Forces and potentials from energy bounds for ¹A₁, ³B₂ and ¹B₂ in two electrons on three charges 2/3 (isosceles triangle with apex angle 120°, R = 4 bohr)

Two electrons move in the continuum around fixed point charges: X(1) and X(3) are each a distance R from X(2), at an angle of 120°, where R = 4. In atomic units Ĥ = h₁ + h₂ + 1/r₁₂, with h = −∇²/2 − (2/3)/r_X(1) − (2/3)/r_X(2) − (2/3)/r_X(3). Energies omit the Coulomb energy among the centres, 2·(4/9)/4 + (4/9)/6.928 ≈ 0.286. The point group is C2v, with X(1) at (0, 3.46, −0.67), X(2) at (0, 0, 1.33) and X(3) at (0, −3.46, −0.67). In each of the sectors ¹A₁ (totally symmetric), ³B₂ (transforming like y) and ¹B₂, the levels are E₀ ≤ E₁ ≤ …, with each multiplet counted once. What does an enclosure of E₀ prove about the exact state?

Bounds are rounded outwards (lower ones and ρ down, upper ones up), and the factor 2λ + 2c − s is rounded up. Relative widths come from the printed numbers.

Certified lower bounds on the levels of h include −0.5812 (1a₁), −0.4728 (1b₂), −0.4036 (2a₁) and −0.2250 (2b₂). Their sums bound the levels of Ĥ, as the repulsion is positive. Bazley's projection, 1/r₁₂ ≥ (Q r₁₂ Q)⁻¹ with Q spanned by the pairs of 40 orbitals, restores part of it:

sector | some low configurations without repulsion | Bazley's E₀ ≥ | Bazley's E₁ ≥
¹A₁ | (1a₁)² −1.1624, 1a₁ 2a₁ −0.9848, (1b₂)² −0.9456 | −0.8876 | −0.7457
³B₂ | 1a₁ 1b₂ −1.0540, 1b₂ 2a₁ −0.8764, 1a₁ 2b₂ −0.8062 | −0.8628 | −0.6946
¹B₂ | 1a₁ 1b₂ −1.0540, 1b₂ 2a₁ −0.8764, 1a₁ 2b₂ −0.8062 | −0.7835 | −0.6822

A normalized ψ of K correlated Gaussians has λ = ⟨Ĥ⟩ and r = (Ĥ − λ)ψ. Even with half its kinetic energy, h is certified to stay above −0.83. So with T the electrons' kinetic energy and any s > 0, Ĥ + c ≥ (T + s)/2 for c = 1.66 + s/2. Given ρ ≤ E₁ and μ ≥ ⟨r|(Ĥ + c)⁻¹|r⟩, the weighted Temple inequality bounds λ − E₀ by ε = μ(ρ + c)/(ρ − λ). Where Bazley's bound on E₀ is closer, ε is the distance to that. The part χ of ψ orthogonal to the exact state lies above ρ and has ⟨χ|Ĥ − E₀|χ⟩ ≤ ε, so ‖χ‖² ≤ b = ε/(ρ − λ) and ⟨χ|T|χ⟩ ≤ τ = 2ε + (2λ + 2c − s)b. By hydrogen's inequality ⟨χ|1/r|χ⟩ ≤ ‖χ‖‖∇χ‖, its 1/r₁₂ is at most √(bτ), and its Σ1/r over both electrons twice that. For an operator A ≥ 0, √⟨A⟩ obeys the triangle inequality, so the exact mean lies between the two values (√⟨ψ|A|ψ⟩ ± √⟨χ|A|χ⟩)², once the larger is divided by 1 − b. Each step is rounded outwards, with μ covering the rounding of λ, and each ± has one more unit in its last digit for the rounding of the root before it.

¹A₁ has ρ = −0.746, s = 0.5 and c = 1.91. Some smaller bases give:

K | λ | μ | ε | b | τ | √(T in ψ) ± √τ | exact T
32 | −0.88346 | 0.000325 | 0.00276 | 0.0201 | 0.0369 | 0.635 ± 0.194 | [0.19, 0.71]
64 | −0.883580 | 3.85×10⁻⁵ | 0.000326 | 0.00237 | 0.00435 | 0.6352 ± 0.0661 | [0.32, 0.50]
128 | −0.8835931 | 3.77×10⁻⁶ | 0.0000319 | 0.000232 | 0.000426 | 0.6353 ± 0.0208 | [0.377, 0.431]

At K = 256 (60 s), λ = −0.88359434 and μ = 5.15×10⁻⁷. Rounding up, ε = 0.00000436, b = 0.00000436/0.13759434 = 3.17×10⁻⁵, τ = 2·0.00000436 + 1.56·3.17×10⁻⁵ = 5.82×10⁻⁵ and √(bτ) = 4.30×10⁻⁵.

A | mean in ψ | its root ± √(bound in χ) | exact mean | relative width
T | 0.403549 | 0.63526 ± 0.00764 | [0.393, 0.414] | 5.2%
1/r₁₂ | 0.209083 | 0.45726 ± 0.00657 | [0.203, 0.216] | 6.2%
Σ1/r_X(1) | 0.721684 | 0.84952 ± 0.00929 | [0.705, 0.738] | 4.6%
Σ1/r_X(2) | 0.800972 | 0.89497 ± 0.00929 | [0.784, 0.818] | 4.2%

³B₂ has ρ = −0.695, s = 0.5 and c = 1.91. Some smaller bases give:

K | λ | μ | ε | b | τ | √(T in ψ) ± √τ | exact T
32 | −0.85980 | 0.000171 | 0.00127 | 0.00771 | 0.0150 | 0.686 ± 0.124 | [0.31, 0.67]
64 | −0.859866 | 1.89×10⁻⁵ | 0.000140 | 0.000850 | 0.00165 | 0.6864 ± 0.0408 | [0.41, 0.53]
128 | −0.8598730 | 1.90×10⁻⁶ | 0.0000141 | 8.56×10⁻⁵ | 0.000167 | 0.6864 ± 0.0131 | [0.453, 0.490]

At K = 256 (59 s), λ = −0.85987364 and μ = 2.79×10⁻⁷. Rounding up, ε = 0.00000206, b = 0.00000206/0.16487364 = 1.25×10⁻⁵, τ = 2·0.00000206 + 1.61·1.25×10⁻⁵ = 2.43×10⁻⁵ and √(bτ) = 1.75×10⁻⁵.

A | mean in ψ | its root ± √(bound in χ) | exact mean | relative width
T | 0.471085 | 0.68636 ± 0.00494 | [0.464, 0.478] | 3.0%
1/r₁₂ | 0.174811 | 0.41810 ± 0.00420 | [0.1713, 0.1784] | 4.1%
Σ1/r_X(1) | 0.779239 | 0.88275 ± 0.00593 | [0.768, 0.790] | 2.8%
Σ1/r_X(2) | 0.700177 | 0.83677 ± 0.00593 | [0.690, 0.711] | 3.0%

¹B₂ has ρ = −0.683, s = 0.5 and c = 1.91. Some smaller bases give:

K | λ | μ | ε | b | τ | √(T in ψ) ± √τ | exact T
32 | −0.77850 | 0.000400 | 0.00500 | 0.0524 | 0.103 | 0.697 ± 0.322 | [0.14, 1.10]
64 | −0.778656 | 4.82×10⁻⁵ | 0.000619 | 0.00648 | 0.0128 | 0.697 ± 0.115 | [0.33, 0.67]
128 | −0.7786734 | 5.20×10⁻⁶ | 0.0000667 | 0.000698 | 0.00137 | 0.6973 ± 0.0372 | [0.43, 0.54]

At K = 256 (60 s), λ = −0.77867524 and μ = 7.41×10⁻⁷. Rounding up, ε = 0.00000951, b = 0.00000951/0.09567524 = 9.94×10⁻⁵, τ = 2·0.00000951 + 1.77·9.94×10⁻⁵ = 0.000195 and √(bτ) = 0.000140.

A | mean in ψ | its root ± √(bound in χ) | exact mean | relative width
T | 0.48617 | 0.6973 ± 0.0141 | [0.466, 0.507] | 8.4%
1/r₁₂ | 0.22202 | 0.4712 ± 0.0120 | [0.210, 0.234] | 11%
Σ1/r_X(1) | 0.66005 | 0.8124 ± 0.0169 | [0.632, 0.688] | 8.5%
Σ1/r_X(2) | 0.91019 | 0.9540 ± 0.0169 | [0.878, 0.943] | 7.1%

The total energy E is E₀ ∈ [λ − ε, λ] plus the centres' own [0.2863, 0.2864]. The virial theorem gives the force on a uniform stretch, −R dE/dR = E + ⟨T⟩:

state | E | E + ⟨T⟩ | dE/dR | the frame tends to
¹A₁ | [−0.5973, −0.5971] | [−0.2043, −0.1831] | [0.0457, 0.0511] | shrink
³B₂ | [−0.5736, −0.5734] | [−0.1096, −0.0954] | [0.0238, 0.0274] | shrink
¹B₂ | [−0.4924, −0.4922] | [−0.0264, 0.0148] | [−0.004, 0.007] | undecided

The exact means are ordered (with overlapping ones in braces) as follows.
T: ¹A₁ < {³B₂, ¹B₂}
1/r₁₂: ³B₂ < {¹A₁, ¹B₂}
Σ1/r_X(1): ¹B₂ < ¹A₁ < ³B₂
Σ1/r_X(2): ³B₂ < ¹A₁ < ¹B₂